Random pinning in a harmonic zigzag chain: the zero-point energy

Atoms of mass 1 on the infinite zigzag chain (short bonds join i to i + 1, and long bonds i to i + 2) have one displacement x each. A site has 2 short bonds and 2 long bonds. A bond costs ½K(x_i − x_j)², with K = 10 (short) and 1 (long), and each site has a tether 10x². Independently, with probability 1/4, each tether has its stiffness multiplied by 16.
Bound the quantum ground-state energy per atom, e, with ħ = 1.

Bounds and ranges, including those in percent, are rounded outwards (lower ends down, upper ends up). Gaps and other percentages come from the printed bounds.

Let ξ = 1 or 16 be the factor on a tether's stiffness, so that ξ_k = ⟨ξᵏ⟩ = 19/4, 259/4, 4099/4, 65539/4. With D the force-constant matrix in mass-weighted coordinates, e = ½ tr √D per atom. This is 3.189159 to 3.189160 if every ξ = 1, and 9.244614 to 9.244615 if every ξ = 16. It is jointly concave in the ξ's and, as a trace norm, jointly convex in their square roots. By Jensen's inequality, the uniform crystal with ξ = 19/4 gives e ≤ 5.399, and that with ξ = 49/16 = ⟨√ξ⟩² gives e ≥ 4.544. Raising one ξ lowers D^(−1/2), and with it the slope of e in any other, so e is also concave in the probability. Two pure domains thus give e ≥ 3/4 × 3.189159 + 1/4 × 9.244614 ≥ 4.703.

At most μ₀ = 1 mode per atom can have ω > 0. The moments μ_k = tr Dᵏ per atom are sums over closed walks on the atoms. Staying has the weight (22 + 20ξ)/m, and stepping along a bond −K/m. Using one tether j times brings a factor ξ_j:
μ₁ = 22 + 20ξ₁ = 117
μ₂ = 686 + 880ξ₁ + 400ξ₂ = 30766
μ₃ = 23380 + 41160ξ₁ + 26400ξ₂ + 8000ξ₃ = 10126290
μ₄ = 830470 + 1870400ξ₁ + 1484800ξ₂ + 161600ξ₁² + 704000ξ₃ + 160000ξ₄ = 3452485770

Now 2e sums ω over the modes, and μ_k sums ω²ᵏ. By Hölder's inequality, e ≤ ½√(μ₀μ₁) ≤ 5.4084 and e ≥ ½√(μ₁³/μ₂) ≥ 3.6075. Polynomials that are nonnegative for ω ≥ 0 and have no odd power beyond ω, summed over the modes, do better:
(ω − 6)²(ω − 18)²(ω² + 48ω + 684) = ω⁶ − 828ω⁴ + 304560ω² − 2985984ω + 7978176 ≥ 0, so 5971968e ≤ 7978176μ₀ + 304560μ₁ − 828μ₂ + μ₃, or e ≤ 4.7328.
ω(ω − 7)²(ω − 19)²(809ω³ + 42068ω² + 744389ω + 4675216) = 809ω⁸ − 681069ω⁶ + 181471319ω⁴ − 19166296835ω² + 82699895824ω ≥ 0, so 165399791648e ≥ 19166296835μ₁ − 181471319μ₂ + 681069μ₃ − 809μ₄, or e ≥ 4.6127.

Such polynomials with n double roots need the moments up to μ_2n, and the best roots are Gauss nodes. The moments are exact, from an expansion in the fluctuations of ξ with the listed number of terms.
n | μ_2n/μ_(2n−1) | terms | e ≥ | e ≤ | gap/upper bound | seconds from n − 1 to n
2 | 341 | 18 | 4.650 | 4.728 | 1.6% | 0.001
3 | 343 | 50 | 4.673 | 4.715 | 0.89% | 0.002
4 | 344 | 126 | 4.70765 | 4.71055 | 0.062% | 0.002
5 | 344 | 297 | 4.70859 | 4.71033 | 0.037% | 0.003
6 | 344 | 681 | 4.710115 | 4.710234 | 0.0025% | 0.004
8 | 345 | 3298 | 4.710218 | 4.710225 | 0.00015% | 0.01
In all, 4.710218 ≤ e ≤ 4.710225.

The random mixture lies 0.152% to 0.154% above two pure domains. At other probabilities, with n = 15:
probability | μ₁ | μ₂ | e ≥ | e ≤ | excess over domains
0.1 | 72 | 13486 | 3.798205 | 3.798206 | 0.092% to 0.093%
0.5 | 192 | 59566 | 6.226291 | 6.226292 | 0.151% to 0.152%
0.75 | 267 | 88366 | 7.737662 | 7.737663 | 0.089% to 0.090%
0.9 | 312 | 105646 | 8.642347 | 8.642348 | 0.037% to 0.038%